Casimir inequalities for the spin-2 Heisenberg dimerized J₁–J₂ chain

Each cell n ∈ ℤ has spins aₙ and bₙ of length 2 (ħ = 1), and

H = Σₙ [2 aₙ·bₙ − 4 bₙ·aₙ₊₁ + aₙ·aₙ₊₁ + bₙ·bₙ₊₁].

Bound the ground-state energy per cell, e, in exact rationals by adding angular momenta.

Bounds and percentage ranges are rounded outwards (lower ends down, upper ends up). The gap and percentages come from the printed bounds.

Averaged over n, let x = ⟨aₙ·bₙ⟩, y = ⟨bₙ·aₙ₊₁⟩ and z = ⟨aₙ·aₙ₊₁ + bₙ·bₙ₊₁⟩/2, so that e = 2x − 4y + 2z. A block here is two groups of spins, with one coupling inside each and one between them. The pairs in a group of total length A add up to [A(A + 1) − Σs(s + 1)]/2, and groups of lengths A ≥ B have a scalar product in [−B(A + 1), AB]. A block's lowest level, averaged over its images under the lattice's symmetries, is a linear inequality on the means, and a linear program combines these.

Single bonds give x ≥ −6, y ≤ 4 and z ≥ −6, so e ≥ −12 − 16 − 12 = −40.

Blocks of three spins:
- a₁·(b₁ + a₂) ≥ −2×(4 + 1), so x + z ≥ −10 (the last optimum had −12).
Then e = 2(x + z) − 4y ≥ −20 − 16 = −36. An optimal point is x = −6, y = 4, z = −4. Such blocks of four, five or six gain nothing in x, y and z alone.

All two-group blocks of up to six among seven consecutive spins (ordered a₁, b₁, a₂, …), with 9 unknowns, stay at −36.

From above, take products of blocks in which two groups at full length are coupled to their least total spin. The projection theorem gives the moments, and a bond between blocks has their product. Periods of 1, 2, 3 and 4 cells were searched.
- Single spins, repeated every two cells: point a₁, b₂ up and b₁, a₂ down. Then x = −4, y = 4 and z = −4, so e ≤ −32.
- Pairs: nothing lower was found.
- Up to four spins: nothing lower was found.

Numerically, weighted clusters of 6 spins certify e ≥ −34.305 (0.4 s for the best cluster tried), and a matrix-product state of bond dimension 32 certifies e ≤ −33.823 (2 s). The gap between the rational bounds −36 and −32 is 4.00, about 12% of |e| ≈ 33.823. By the numerical bounds, the rational lower bound's own error is 42 to 55% of that gap.

The matrix-product state has x = −4.678, y = 3.953 and z = −4.328 (uncertified). Its excess over −36 is the sum of each inequality's slack times its multiplier:

inequality | slack | multiplier | product
x + z ≥ −10 | 0.994 | 2 | 1.988
y ≤ 4 | 0.047 | 4 | 0.188

These products, from the rounded means, add up to 2.176.

With coupling J on the z bonds, e = 2x − 4y + 2Jz. Other blocks then matter too:
- a₂·(a₁ + b₂ + a₃) ≥ −2×(6 + 1), so x + 2z ≥ −14.
- a₂·(a₁ + a₃) ≥ −2×(4 + 1), so z ≥ −5.

J | optimal x, y, z | e ≥
0 to 2 | −6, 4, −4 | −28 − 8J
2 to 16 | −4, 4, −5 | −24 − 10J